Two electrons in a double well, in one dimension

Two electrons (ħ = m = 1) move in the continuum on the whole line, in the potential v(x) = −2 exp(−(x + 1)²) − 3 exp(−(x − 1)²). They have the softened Coulomb repulsion w(r) = 0.5/√(r² + 0.0625). E is the lowest singlet, and E′ the lowest triplet.

Bounds, including those on v, orbital energies and Onsager's cost, are rounded outwards (lower ones down, upper ones up). Gaps come from the printed numbers.

Cutting the line at ±6 with Neumann conditions can only lower E, and v ≥ −0.001 outside. With one or two electrons out there, their repulsion dropped and the rest bounded as below, the energy is at least −2.153 − 0.001 = −2.154 or −2 × 0.001 = −0.002. So a lower bound for |x| < 6 holds on the whole line, up to −2.154.

Inside the cuts, orbitals 1 to 4 have energies of at least −2.153, −1.289, −0.381, 0.028. Dropping w gives E ≥ −2 × 2.153 = −4.306.

Onsager: w is positive definite, so the two electrons with countercharges 0.4 and 0.8 at −1 and 1 have energy ≥ 0, self-terms included. In place of their repulsion, v gains 0.4w(|x + 1|) + 0.8w(|x − 1|), at a cost of ½(2 + 0.4² + 0.8²)w(0) + 0.32w(2) ≤ 2.880. The new levels inside the cuts give E ≥ −2 × 1.200 − 2.880 = −5.280, worse than dropping w.

A preliminary trial state gives E ≤ −3.52. Bazley's inequality w ≥ P[P(w + c)⁻¹P]⁻¹P − c holds for any projection P and shift c > 0. If P keeps the orbital products with energy under the cutoff −3.52 + c, all others stay at or above −3.52, and a finite matrix gives the bound. For the orbitals (1,1) alone, ⟨w⟩ ≈ 0.894 would become 1/0.6986 − 0.7 ≈ 0.731 at c = 0.7. The cutoff −2.82 keeps (1,1) and (1,2), where 1/(w + 0.7) ≈ [[0.699, −0.086], [−0.086, 0.825]]. From unrounded entries and orbital energies, H becomes [[−3.554, 0.152], [0.152, −2.913]], which gives −3.589. The best trial state's main configurations in the first eight orbitals have these uncertified weights.
orbitals | energy | in that matrix's lowest state | in the best trial state (hard-wall orbitals)
(1,1) | −2 × 2.153 = −4.306 | 0.9521 | 0.8985
(1,2) | −2.153 − 1.289 = −3.442 | 0.0479 | 0.0664
(2,2) | −2 × 1.289 = −2.578 | left out | 0.0160
(1,3) | −2.153 − 0.381 = −2.534 | left out | 0.0118
(2,3) | −1.289 − 0.381 = −1.670 | left out | 0.0014
(1,4) | −2.153 + 0.028 = −2.125 | left out | 0.0014
(3,3) | −2 × 0.381 = −0.762 | left out | 0.0012
all others | – | under 0.0005 | 0.0033

Rayleigh–Ritz with walls at ±6 gives upper bounds, and gaps are relative to w's effect, 0.777.
c | cutoff | Neumann states | lower | upper | gap | time
0.7 | −2.82 | 2 | −3.59 | −3.45 | 18% | 20 ms
1.5 | −2.02 | 6 | −3.555 | −3.506 | 6.3% | 30 ms
3 | −0.52 | 16 | −3.539 | −3.519 | 2.6% | 30 ms
5 | 1.48 | 42 | −3.5333 | −3.5243 | 1.2% | 30 ms
10 | 6.48 | 104 | −3.5302 | −3.5275 | 0.35% | 40 ms
30 | 26.48 | 346 | −3.52914 | −3.52893 | 0.027% | 0.11 s
Neumann cuts at ±2 give −3.819 inside and −3.401 outside, and walls there give −3.216. Neumann cuts at ±4 give −3.530 inside and −2.154 outside, and walls there give −3.528. Altogether −3.52914 ≤ E ≤ −3.52893.

The same method encloses the other state.
state | bound without w (inside the cuts) | main orbitals and weight | lower | upper | minus E
lowest triplet | −3.442 | (1,2), 99% | −3.131484 | −3.131462 | [0.397446, 0.397678]

Other repulsions give:
w | E | E′ − E
0.05/√(r² + 0.0625) | [−4.21595, −4.21593] | [0.80709, 0.80713]
0.125/√(r² + 0.0625) | [−4.08745, −4.08742] | [0.72625, 0.72629]
0.25/√(r² + 0.0625) | [−3.88503, −3.88494] | [0.60189, 0.60200]
0.75/√(r² + 0.0625) | [−3.24074, −3.24049] | [0.25486, 0.25515]